Relaxation of a shock in a biased exclusion process with up to 2 particles a site

A particle hops from a site with a to a neighbour with b at rate u(a)v(b) times 16/17 to the right and 1/17 to the left, where u(1…2) = 2, 1 and v(0…1) = 1, 2. Detailed balance makes minus the generator similar to a symmetric H = Σhᵢ on the infinite chain. Bound Δ, the infimum of its positive spectrum over finite changes to the empty chain, the full chain and the kink that is empty on the left and full on the right.

All bounds are rounded outwards (lower ones down, upper ones up). The percentage width comes from the printed bounds, as does the percentage after “at least”, which is rounded down.

By occupations, minus the generator has these nonzero blocks on one bond:
01 10 (and 1 more with this spectrum): [[2,−2], [−32,32]]/17, eigenvalues 0, 2
02 11 20: [[1,−1,0], [−64,68,−4], [0,−16,16]]/17, characteristic polynomial x(289x² − 1445x + 1044), eigenvalues 0, (85 − √3049)/34, (85 + √3049)/34
The largest eigenvalue of any block is at most 21/5. The slowest blocks on two bonds are
001 010 100 (and 1 more with this spectrum): [[2,−2,0], [−32,34,−2], [0,−32,32]]/17, eigenvalues 0, 26/17, 42/17
002 011 020 101 110 200 (and 1 more with this spectrum): [[1,−1,0,0,0,0], [−64,70,−4,−2,0,0], [0,−16,17,0,−1,0], [0,−32,0,34,−2,0], [0,0,−64,−32,100,−4], [0,0,0,0,−16,16]]/17, eigenvalues 0, 0.841, 0.937, 1.88, 4.32, …
012 021 102 111 120 201 210: [[4,−2,−2,0,0,0,0], [−32,33,0,−1,0,0,0], [−32,0,33,−1,0,0,0], [0,−64,−64,136,−4,−4,0], [0,0,0,−16,18,0,−2], [0,0,0,−16,0,18,−2], [0,0,0,0,−32,−32,64]]/17, eigenvalues 0, 0.843, 18/17, 33/17, 2.11, …

Upper bounds. A lone particle or hole has the band w(1 − (8/17)cos k), with w = 2, so Δ ≤ 18/17. A kink's sector has exactly one zero mode, so by min–max the second level of any truncation is at least Δ. The configurations …0022…, …001122…, …0010122…, …002022…, …0012122… give [[1,−1,0,0,0], [−64,72,−2,−4,−2], [0,−32,38,0,0], [0,−16,0,18,0], [0,−32,0,0,38]]/17, whose lowest level is about 0.000954 and whose second is at most 0.989. A droplet, a few particles in the empty chain or holes in the full one, has no zero mode, so its first level counts. It is taken up to translation, at k = 0. Keeping more and more configurations, and leaving out sectors that repeat a last bound:
sector of | configurations kept | Δ ≤ | seconds, including any abandoned larger truncations
…0022… | 5, 19, 147 | 0.989, 0.854, 0.8101 | 0.7
…00122… | 6, 22, 164 | 1.59, 0.874, 0.818 | 0.7
…00200… | 3, 5, 9, 15, 31 | 0.820, 0.819, 0.819, 0.819, 0.819 | 0.04
…002100… | 8, 19, 53, 134, 526 | 0.933, 0.924, 0.924, 0.924, 0.924 | 1

Lower bounds. Let εₘ be the least nonzero level of m consecutive terms with open ends. Terms more than 1 apart commute, so their products are ≥ 0, and ‖h‖ ≤ 21/5. Squaring the block and adding its translates, as Knabe did, then gives Δ ≥ (mεₘ − 21/5)/(m − 1). Gosset and Mozgunov's weights j(m + 1 − j) on the terms give (28/27)(ε₆ − 9/20) at m = 6. More flexibly, a semidefinite program makes Σᵢⱼhᵢhⱼ/(m − |i − j|) − γΣhᵢ/m + Y⊗1 − 1⊗Y ≥ 0 on the block, where Y acts on the excited states of m − 1 terms, within each class of strings that they connect. Over all translates Y cancels and only distant products are missing, so H² ≥ γH and Δ ≥ γ.
m | largest matrix | εₘ ≥ | particles in it | Knabe | Gosset–Mozgunov | unknowns in Y | γ | seconds
2 | 7 | 0.8405 | 2 | none | none | 5 | 0.722 | 0.03
3 | 19 | 0.8207 | 4 | none | none | 57 | 0.8022 | 0.06
4 | 51 | 0.8149 | 4 | none | none | 513 | 0.8063 | 0.3
5 | 141 | 0.8105 | 6 | none | 0.230 | 4355 | 0.8069 | 20
6 | 393 | 0.8092 | 6 | 0.131 | 0.372 | – | not run | 0.4

What mattered at m = 4. Each version of that inequality is limited by a worst block state (uncertified), whose products at distance 0, 1, … add up to about the best γ, in units of its energy. With Y = 0 it has 12, 38, 38, 12% of its energy on successive terms (averaged over degenerate states), whereas Y forces equal shares.
version | % of its energy in the leading parts of h, by particles n on the bond | products by distance | γ
Y = 0 | n = 2: 90.8, n = 1: 4.6, n = 3: 4.6 | 1.032, −0.283, 0.001, ≈0 | 0.749
no products beyond distance 1 | n = 2: 95.2, n = 1: 2.4, n = 3: 2.4 | 0.974, −0.208 | 0.765
full | n = 2: 90, n = 1: 5, n = 3: 5 | 1.031, −0.225, 0.001, 0.0001 | 0.8063

So 0.8069 ≤ Δ ≤ 0.8101, a width of 0.40% of the upper bound. The sector of …0022… therefore has a level at least 23% below the lone particle's and hole's bands.